The order of the low levels of LiH₅⁶⁺ (centred trigonal bipyramid, R = 1.5 bohr)

Two electrons move in the continuum around fixed nuclei: H(2) and H(3) are the poles of a trigonal bipyramid and Li, H(4) and H(5) its equator, all at a distance R from H(1) at its centre, where R = 1.5. In atomic units Ĥ = h₁ + h₂ + 1/r₁₂, with h = −∇²/2 − 1/r_H(1) − 1/r_H(2) − 1/r_H(3) − 3/r_Li − 1/r_H(4) − 1/r_H(5). Energies omit the nuclear repulsion, 4·1/1.5 + 3/1.5 + 4·1/2.1213 + 2·3/2.1213 + 1/2.5981 + 2·3/2.5981 + 1/3 ≈ 12.408. The point group is C2v, with H(1) at (0, 0, −0.38), H(2) at (0, 1.50, −0.38), Li at (0, 0, 1.13) and H(4) at (1.30, 0, −1.13) and the others placed by symmetry. Levels are numbered 1¹A₁, 2¹A₁, … in each sector. How much of their order can be proved?

Bounds are rounded outwards (lower ones down, upper ones up). Gaps come from the printed numbers.

The states of h below −1.48 are counted by the eigenvalues above 1 of its Birman–Schwinger kernel. Expanding that in 1710 Sturmians, with a bound on the rest, shows that eigenvalue number 28 is at most 0.975, so there are only 27: 12×a₁ + 6×b₂ + 6×b₁ + 3×a₂. Gaussian orbitals |i⟩ approximate those, and 4×a₁ + 2×b₁ + b₂ more allow for correlation. Bounds on their residuals prove h ≥ Σ eᵢ|i⟩⟨i| − 1.48(1 − P), where P projects on all 34. These are the main ones used below, with their radius about the centre of charge, their mean inverse distance from each kind of centre (which shows where they sit) and their e:

orbital | √⟨r²⟩ | ⟨1/r_H(1)⟩ | ⟨1/r_H(2)⟩ | ⟨1/r_Li⟩ | ⟨1/r_H(4)⟩ | e
1a₁ | 1.21 | 0.71 | 0.48 | 2.95 | 0.40 | −6.920
2a₁ | 1.15 | 1.41 | 0.67 | 0.78 | 0.65 | −4.741
1b₂ | 1.56 | 0.75 | 0.81 | 0.64 | 0.48 | −3.829
1b₁ | 1.60 | 0.75 | 0.51 | 0.62 | 0.68 | −3.649
3a₁ | 1.8 | 0.77 | 0.52 | 0.66 | 0.72 | −3.239
4a₁ | 2.0 | 0.73 | 0.69 | 0.61 | 0.42 | −3.092
2b₁ | 1.9 | 0.59 | 0.45 | 0.71 | 0.65 | −2.983
2b₂ | 1.9 | 0.58 | 0.59 | 0.75 | 0.43 | −2.899
5a₁ | 2.0 | 0.56 | 0.58 | 0.62 | 0.50 | −2.781
6a₁ | 2.3 | 0.67 | 0.42 | 0.68 | 0.46 | −2.584
1a₂ | 2.1 | 0.54 | 0.51 | 0.47 | 0.47 | −2.513

Without repulsion a configuration has its bare energy, the sum of its e. A state with an electron outside P is only known to lie above −6.920 − 1.48 = −8.400, a ceiling on every bound from these orbitals. Bazley's projection restores part of the repulsion: by Cauchy–Schwarz, 1/r₁₂ is at least the operator that is (Q r₁₂ Q)⁻¹ on a set Q of configurations and 0 elsewhere, so that replacement lowers every level. Here Q holds all 1156 products, and the true Ĥ in the same space gives upper bounds (71 s). Each gap is relative to the level's distance below the one-electron ion at −6.915.

level | leading configuration (uncertified) | its bare energy | lower | upper | gap
1¹A₁ | (1a₁)² 93% | −6.920 − 6.920 = −13.840 | −12.320 | −12.165 | 3.0%
1³A₁ | 1a₁ 2a₁ 98% | −6.920 − 4.741 = −11.661 | −11.056 | −11.039 | 0.41%
2¹A₁ | 1a₁ 2a₁ 91% | −6.920 − 4.741 = −11.661 | −10.946 | −10.889 | 1.4%
1³B₂ | 1a₁ 1b₂ 97% | −6.920 − 3.829 = −10.749 | −10.182 | −10.162 | 0.62%
1¹B₂ | 1a₁ 1b₂ 95% | −6.920 − 3.829 = −10.749 | −10.160 | −10.132 | 0.87%
1³B₁ | 1a₁ 1b₁ 94% | −6.920 − 3.649 = −10.569 | −10.031 | −10.018 | 0.42%
1¹B₁ | 1a₁ 1b₁ 92% | −6.920 − 3.649 = −10.569 | −10.013 | −9.996 | 0.55%
2³A₁ | 1a₁ 3a₁ 92% | −6.920 − 3.239 = −10.159 | −9.643 | −9.623 | 0.74%
3¹A₁ | 1a₁ 3a₁ 78% | −6.920 − 3.239 = −10.159 | −9.589 | −9.545 | 1.7%
3³A₁ | 1a₁ 4a₁ 92% | −6.920 − 3.092 = −10.012 | −9.490 | −9.470 | 0.78%
4¹A₁ | 1a₁ 4a₁ 82% | −6.920 − 3.092 = −10.012 | −9.470 | −9.441 | 1.1%
2³B₁ | 1a₁ 2b₁ 91% | −6.920 − 2.983 = −9.903 | −9.299 | −9.271 | 1.2%
2¹B₁ | 1a₁ 2b₁ 85% | −6.920 − 2.983 = −9.903 | −9.242 | −9.192 | 2.2%
4³A₁ | 1a₁ 5a₁ 91% | −6.920 − 2.781 = −9.701 | −9.210 | −9.191 | 0.83%
2³B₂ | 1a₁ 2b₂ 93% | −6.920 − 2.899 = −9.819 | −9.206 | −9.176 | 1.3%
5¹A₁ | 1a₁ 5a₁ 79% | −6.920 − 2.781 = −9.701 | −9.183 | −9.150 | 1.5%
2¹B₂ | 1a₁ 2b₂ 87% | −6.920 − 2.899 = −9.819 | −9.153 | −9.100 | 2.4%
1³A₂ | 1a₁ 1a₂ 97% | −6.920 − 2.513 = −9.433 | −8.994 | −8.971 | 1.1%
1¹A₂ | 1a₁ 1a₂ 97% | −6.920 − 2.513 = −9.433 | −8.992 | −8.969 | 1.1%
5³A₁ | 1a₁ 6a₁ 88% | −6.920 − 2.584 = −9.504 | −8.942 | −8.918 | 1.2%

The same calculation puts every other level at −8.889 or above, so exactly 10·1 + 10·3 = 40 states lie lower, counting each level's spin and spatial degeneracy. The proved order is 1¹A₁ < 1³A₁ < 2¹A₁ < 1³B₂ < 1¹B₂ < 1³B₁ < 1¹B₁ < 2³A₁ < 3¹A₁ < {3³A₁, 4¹A₁} < 2³B₁ < {2¹B₁, 4³A₁, 2³B₂, 5¹A₁, 2¹B₂} < {1³A₂, 1¹A₂} < 5³A₁, with chains of overlapping enclosures in braces. Within braces, 2¹B₁ and 4³A₁ lie below 5¹A₁ and 2¹B₂; 2³B₂ lies below 2¹B₂. Repulsion puts 4³A₁ below 2¹B₂, although 1a₁ 5a₁ starts 0.118 above 1a₁ 2b₂.

Separate Temple–Lehmann bounds with correlated Gaussians narrow 1¹A₁ to [−12.177269, −12.176981], 1³A₁ to [−11.041296, −11.040527], 2¹A₁ to [−10.8983, −10.8949] and 1³B₂ to [−10.16569, −10.16451].

Where one configuration makes up at least half of both a triplet and a singlet of the same symmetry, the best of these enclosures test Hund's rule. The means are those of the pure configuration in each spin:

configuration | levels | ⟨r₁₂⟩ | ⟨1/r₁₂⟩ | singlet − triplet | lower level
1a₁ 2a₁ | 1³A₁, 2¹A₁ | 1.78, 1.68 | 0.637, 0.789 | [0.142227, 0.146396] | triplet
1a₁ 1b₂ | 1³B₂, 1¹B₂ | 1.88, 1.82 | 0.613, 0.674 | [0.00451, 0.03369] | triplet
1a₁ 1b₁ | 1³B₁, 1¹B₁ | 1.98, 1.92 | 0.594, 0.654 | [0.005, 0.035] | triplet
1a₁ 3a₁ | 2³A₁, 3¹A₁ | 2.27, 2.22 | 0.562, 0.672 | [0.034, 0.098] | triplet
1a₁ 4a₁ | 3³A₁, 4¹A₁ | 2.05, 2.03 | 0.563, 0.619 | [0.000, 0.049] | undecided
1a₁ 2b₁ | 2³B₁, 2¹B₁ | 2.02, 1.95 | 0.632, 0.734 | [0.029, 0.107] | triplet
1a₁ 5a₁ | 4³A₁, 5¹A₁ | 2.19, 2.18 | 0.527, 0.589 | [0.008, 0.060] | triplet
1a₁ 2b₂ | 2³B₂, 2¹B₂ | 1.91, 1.83 | 0.664, 0.775 | [0.023, 0.106] | triplet
1a₁ 1a₂ | 1³A₂, 1¹A₂ | 2.37, 2.37 | 0.475, 0.480 | [−0.021, 0.025] | undecided